Eight strictly correlated electrons in a Gaussian dot with an exponential core

In the continuous plane, eight electrons have a density ρ that is the sum of a part ∝ exp(−2r), holding 0.5, and a part ∝ exp(−r²/4), holding 7.5. Pairs at distance d repel with w = 1/d. V is the least mean repulsion of any plan, a joint distribution of the 8 positions with density ρ.

Bounds on V are rounded outwards (lower ones down, upper ones up), and percentages come from the printed numbers unless stated otherwise.

A first bound uses only ∫r²ρ = 0.5·1.5 + 7.5·4 = 30.75. As Σ_{i<j} d² = 8Σ|r_i|² − |Σr_i|², the mean d² of the 28 pairs is at most (2/7)·30.75 ≈ 8.79, and since w is falling and convex in d², V is at least 28 times w at that d²: V ≥ 9.4.

Upper bounds. The mean number N(r) within r is 1, 2, … at r = 0.674, 1.01, 1.31, 1.61, 1.93, 2.31, 2.85. Cut ρ into 1600 thin annuli of equal weight, deal them into 200 equally likely configurations, optimize each one's angles and rotate it at random. Placing electrons at N(r) = t, 1 + t, 2 + t, … for 0 < t < 1 gives V ≤ 12.3421, the zigzag t, 2 − t, 2 + t, 4 − t, 4 + t, … gives 12.2739, and annealing the deal gives 12.2562 (5 s).

Lower bounds. Suppose w ≥ g = u(r) + u(r′) + Σ_{l≤L} K_l(r, r′) cos lθ at all radii and mutual angles θ, where each kernel K_l is positive semidefinite. Summed over all pairs and self-pairs, its term is a sum of squared multipole moments, which average at least those of ρ (zero for l > 0). So V ≥ 7∫ρu + ½∬ρρK₀ − ½Σ∫ρK_l(r, r). A semidefinite program finds g in 18 radial splines, and interval arithmetic checks it everywhere, lowering it slightly where needed. Gaps to the best plan are relative to its repulsion:
L | unknowns | V ≥ | gap | time | g at r = r′ = 1.6
0 | 171 | 9.3708 | 24% | 5 s | 0.312
1 | 342 | 11.5186 | 6.0% | 8 s | 0.437 + 0.166 cos θ
2 | 513 | 12.0864 | 1.4% | 7 s | 0.506 + 0.263 cos θ + 0.070 cos 2θ
3 | 684 | 12.2284 | 0.23% | 8 s | 0.544 + 0.320 cos θ + 0.110 cos 2θ + 0.028 cos 3θ
4 | 855 | 12.2384 | 0.15% | 10 s | 0.558 + 0.340 cos θ + 0.126 cos 2θ + 0.039 cos 3θ + 0.007 cos 4θ
6 | 1197 | 12.2387 | 0.14% | 13 s | 0.558 + 0.340 cos θ + 0.127 cos 2θ + 0.040 cos 3θ + 0.007 cos 4θ
Terms of g under 0.0005 in size are left out.

So 12.2387 ≤ V ≤ 12.2562. What follows is uncertified. In the best plan, multipole fluctuations account for 6% of the unrounded gap (l = 0), 13% (l = 1), 11% (l = 2) and 3% (l = 3). The rest is any other l, w − g on the plan's pairs, and discretization.

The bound's derivative approximates the Kantorovich potential v = δV/δρ; a trap −v would balance the repulsion. The last three columns are averages over the best plan, for an electron at r and for the count within r:
r | N(r) | ρ | v − v(3.8) | r² × outward force | distance to nearest neighbour | count's variance
0.28 | 0.20 | 0.77 | 3.02 | 0.03 | 1.3 | 0.16
0.51 | 0.61 | 0.67 | 2.88 | 0.18 | 1.3 | 0.24
0.8 | 1.35 | 0.57 | 2.63 | 0.64 | 1.3 | 0.23
1 | 1.96 | 0.51 | 2.42 | 1.12 | 1.3 | 0.49
1.3 | 2.95 | 0.41 | 2.08 | 1.98 | 1.4 | 0.22
1.5 | 3.63 | 0.36 | 1.84 | 2.62 | 1.5 | 0.38
1.7 | 4.29 | 0.30 | 1.61 | 3.32 | 1.5 | 0.36
2 | 5.20 | 0.23 | 1.28 | 4.21 | 1.6 | 0.75
2.3 | 5.97 | 0.16 | 0.986 | 4.89 | 1.7 | 0.03
2.6 | 6.60 | 0.11 | 0.729 | 5.39 | 1.9 | 0.36
3.2 | 7.41 | 0.047 | 0.312 | 6.10 | 2.4 | 0.51
3.8 | 7.79 | 0.016 | 0 | 6.51 | 2.8 | 0.16

How closely the rounded series for g follow w at r = r′ = 1.6 (rounded and not yet lowered, they can slightly exceed it):
θ | w | L = 1 | L = 2 | L = 4 | L = 6
15° | 2.394 | 0.597 | 0.821 | 1.027 | 1.028
30° | 1.207 | 0.581 | 0.769 | 0.912 | 0.912
45° | 0.817 | 0.554 | 0.692 | 0.764 | 0.763
60° | 0.625 | 0.520 | 0.603 | 0.623 | 0.621
75° | 0.513 | 0.480 | 0.513 | 0.513 | 0.511
90° | 0.442 | 0.437 | 0.436 | 0.439 | 0.438
105° | 0.394 | 0.394 | 0.377 | 0.392 | 0.392
120° | 0.361 | 0.354 | 0.340 | 0.361 | 0.361
150° | 0.324 | 0.293 | 0.313 | 0.323 | 0.324
180° | 0.312 | 0.271 | 0.313 | 0.312 | 0.312

Each program's dual is a relaxed pair distribution. In any plan 8 + 2⟨Σ_{i<j} cos lθ⟩ is a mean square, but these distributions need to keep it nonnegative only for l ≤ L:
l | L = 1 | L = 2 | L = 4 | L = 6 | plan
1 | 0.5 | 0.1 | 0.1 | 0.1 | 0.1
2 | −42 | 2.0 | 1.1 | 1.1 | 1.0
3 | 28 | −30 | 4 | 4 | 4
4 | 46 | 33 | 1.4 | 0.9 | 1.1
5 | −19 | 4 | 14 | 15 | 15
6 | −14 | 26 | 19 | 22 | 11

Some of the plan's configurations, as radii and angles from the outermost, with their repulsion before rounding:
3.5 at 0°, 3.3 at 96°, 1.7 at 260°, 1.7 at 195°, 1.3 at 327°, 1.3 at 128°, 1.2 at 47°, 0.20 at 232°: repulsion 12.0
3.1 at 0°, 2.9 at 82°, 1.9 at 249°, 1.8 at 183°, 1.4 at 313°, 1.2 at 120°, 0.98 at 35°, 0.35 at 227°: repulsion 12.3
4.4 at 0°, 2.4 at 89°, 2.0 at 234°, 1.7 at 167°, 1.6 at 306°, 1.2 at 17°, 0.75 at 102°, 0.46 at 251°: repulsion 12.0
2.9 at 0°, 2.4 at 74°, 2.2 at 238°, 2.0 at 170°, 1.5 at 302°, 0.97 at 115°, 0.83 at 18°, 0.55 at 228°: repulsion 12.5
2.6 at 0°, 2.4 at 119°, 2.2 at 290°, 2.2 at 189°, 1.5 at 59°, 1.1 at 240°, 0.69 at 341°, 0.64 at 137°: repulsion 12.5